The third electron miniband of a CdZnSe/ZnSe superlattice with ten layers in 16 nm

At zero in-plane momentum, an electron's envelope u(z) has H = −(d/dz) p (d/dz) + V, with p = (38.1/m) meV nm² for a relative mass m. These model layers repeat without end:

layer | material | d (nm) | V (meV) | m
1 | ZnSe | 0.8 | 250 | 0.16
2 | Cd0.3Zn0.7Se | 2 | 0 | 0.14
3 | ZnSe | 0.5 | 250 | 0.16
4 | Cd0.3Zn0.7Se | 2 | 0 | 0.14
5 | ZnSe | 1.2 | 250 | 0.16
6 | Cd0.3Zn0.7Se | 2 | 0 | 0.14
7 | ZnSe | 0.5 | 250 | 0.16
8 | Cd0.3Zn0.7Se | 2.5 | 0 | 0.14
9 | ZnSe | 2 | 250 | 0.16
10 | Cd0.3Zn0.7Se | 2.5 | 0 | 0.14

Enclose miniband 3 for all Bloch vectors, in meV.

All bounds are rounded outwards (lower ones down, upper ones up). Widths, gaps and percentages come from the printed bounds.

A free (Neumann) cut lets u jump, so it can only lower the levels. A hard (Dirichlet) one forces u = 0, and can only raise them. Neither leaves any dependence on the Bloch vector. Cutting all ten interfaces leaves boxes with levels V + p(jπ/d)², from j = 0 if free and j = 1 if hard. Here p ≈ 238.125, 272.143, 238.125, 272.143, 238.125, 272.143, 238.125, 272.143, 238.125, 272.143 and pπ²/d² ≈ 3672, 671.5, 9401, 671.5, 1632, 671.5, 9401, 429.8, 587.5, 429.8. Rounded outwards, the free levels start 0, 0, 0, 0 and the hard ones 430, 430, 672, 672.

Cutting through the middles of layers 1, 3, 5, 7 and 9 leaves five wells.

between layers | lowest free levels ≥ | lowest hard levels ≤
1 and 3 | 56.1, 494.9 | 366.2
3 and 5 | 65.2, 462.3 | 322.9, 1300.8
5 and 7 | 65.2, 462.3 | 322.9, 1300.8
7 and 9 | 62.3, 333.4 | 202.3, 797.6
9 and 1 | 70.3 | 186.4, 737.7

Sorted, these put miniband 3 in [65.2, 322.9] and miniband 4 above 65.2, which doesn't separate them.

Each level is certified by a count. A layer's solution with end values u and w gives ⟨H − E⟩ = a(u² + w²) − 2buw, where q = √(|E − V|/p), a = pq cot qd and b = pq/sin qd (hyperbolic if E < V). Adding these forms gives an exact Schur complement, a cyclic matrix in which neighbouring interfaces couple by −b (the last by +b if u is antiperiodic). So the levels below E number Σ ⌊qd/π⌋, over layers with E > V, plus that matrix's negative pivots (Wittrick–Williams).

By Floquet theory the bottom of miniband 3 is the third periodic level. At E = 117.2, with p and q unrounded in the later columns:

layer | E − V | q | qd | a | b
1 | −132.8 | 0.7468 | 0.597 | 332.25 | 280.66
2 | 117.2 | 0.6562 | 1.312 | 47.19 | 184.72
3 | −132.8 | 0.7468 | 0.373 | 498.18 | 465.36
4 | 117.2 | 0.6562 | 1.312 | 47.19 | 184.72
5 | −132.8 | 0.7468 | 0.896 | 248.91 | 174.17
6 | 117.2 | 0.6562 | 1.312 | 47.19 | 184.72
7 | −132.8 | 0.7468 | 0.373 | 498.18 | 465.36
8 | 117.2 | 0.6562 | 1.641 | −12.49 | 179.03
9 | −132.8 | 0.7468 | 1.494 | 196.72 | 84.11
10 | 117.2 | 0.6562 | 1.641 | −12.49 | 179.03

From the interface before layer 1, the diagonal is 319.76, 379.44, 545.37, 545.37, 296.10, 296.10, 545.37, 485.69, 184.23, 184.23 and the corner entry −179.03. These rounded entries have pivots 320, 133, 289, −204, 463, 231, 397, −59.2, 725, 0.77, of the same signs as the exact ones, so the count is 0 + 2 = 2 and the bottom is above 117.2.

The top of miniband 3 is the third antiperiodic level. At E = 134.4:

layer | E − V | q | qd | a | b
1 | −115.6 | 0.6967 | 0.557 | 327.86 | 282.78
2 | 134.4 | 0.7028 | 1.406 | 31.90 | 193.89
3 | −115.6 | 0.6967 | 0.348 | 495.36 | 466.75
4 | 134.4 | 0.7028 | 1.406 | 31.90 | 193.89
5 | −115.6 | 0.6967 | 0.836 | 242.66 | 177.07
6 | 134.4 | 0.7028 | 1.406 | 31.90 | 193.89
7 | −115.6 | 0.6967 | 0.348 | 495.36 | 466.75
8 | 134.4 | 0.7028 | 1.757 | −36.00 | 194.61
9 | −115.6 | 0.6967 | 1.393 | 187.70 | 87.77
10 | 134.4 | 0.7028 | 1.757 | −36.00 | 194.61

From the interface before layer 1, the diagonal is 291.86, 359.76, 527.26, 527.26, 274.56, 274.56, 527.26, 459.36, 151.70, 151.70 and the corner entry 194.61. These rounded entries have pivots 292, 85.8, 89.0, −1921, 294, 168, 303, −259, 298, −0.72, of the same signs as the exact ones, so the count is 0 + 3 = 3 and the top is below 134.4.

Bisecting on the same count gives the levels for each choice of cut:

cut at | bottom ≥ | top ≤ | excess over the last row's width | time
every interface | 0 | 672 | 3839% | –
every barrier | 65.2 | 322.9 | 1411% | 0.6 s
middle of layer 1 only | 89.3 | 154.0 | 279% | 0.1 s on average
middle of layer 2 only | 88.7 | 140.5 | 204% | –
middle of layer 3 only | 98.6 | 168.7 | 311% | –
middle of layer 4 only | 117.2 | 175.0 | 239% | –
middle of layer 5 only | 113.2 | 141.2 | 64% | –
middle of layer 6 only | 106.8 | 136.2 | 72% | –
middle of layer 7 only | 91.5 | 169.8 | 359% | –
middle of layer 8 only | 105.0 | 153.7 | 185% | –
middle of layer 9 only | 115.3 | 136.9 | 27% | –
middle of layer 10 only | 111.8 | 176.7 | 280% | –
no cut | 117.28 | 134.34 | – | 87 ms

The free cut in layer 1 loses about 28 at the bottom. Adding γu² just after it and subtracting γu² just before it changes nothing in the uncut crystal, but makes the bound 111.11 at γ = −170, 117.28 at γ = −340 and 113.91 at γ = −670 meV nm. These γ are chosen from the uncut crystal's edge state, as about half, once and twice its p(du/dz)/u ≈ −336 there.

With no cut, the bottom is also at most 117.29 and the top at least 134.33, so the width lies in [17.04, 17.06]. Miniband 2 ends in [88.33, 88.34], so the gap below lies in [28.94, 28.96]. Miniband 4 starts in [178.93, 178.94], so the gap above lies in [44.59, 44.61].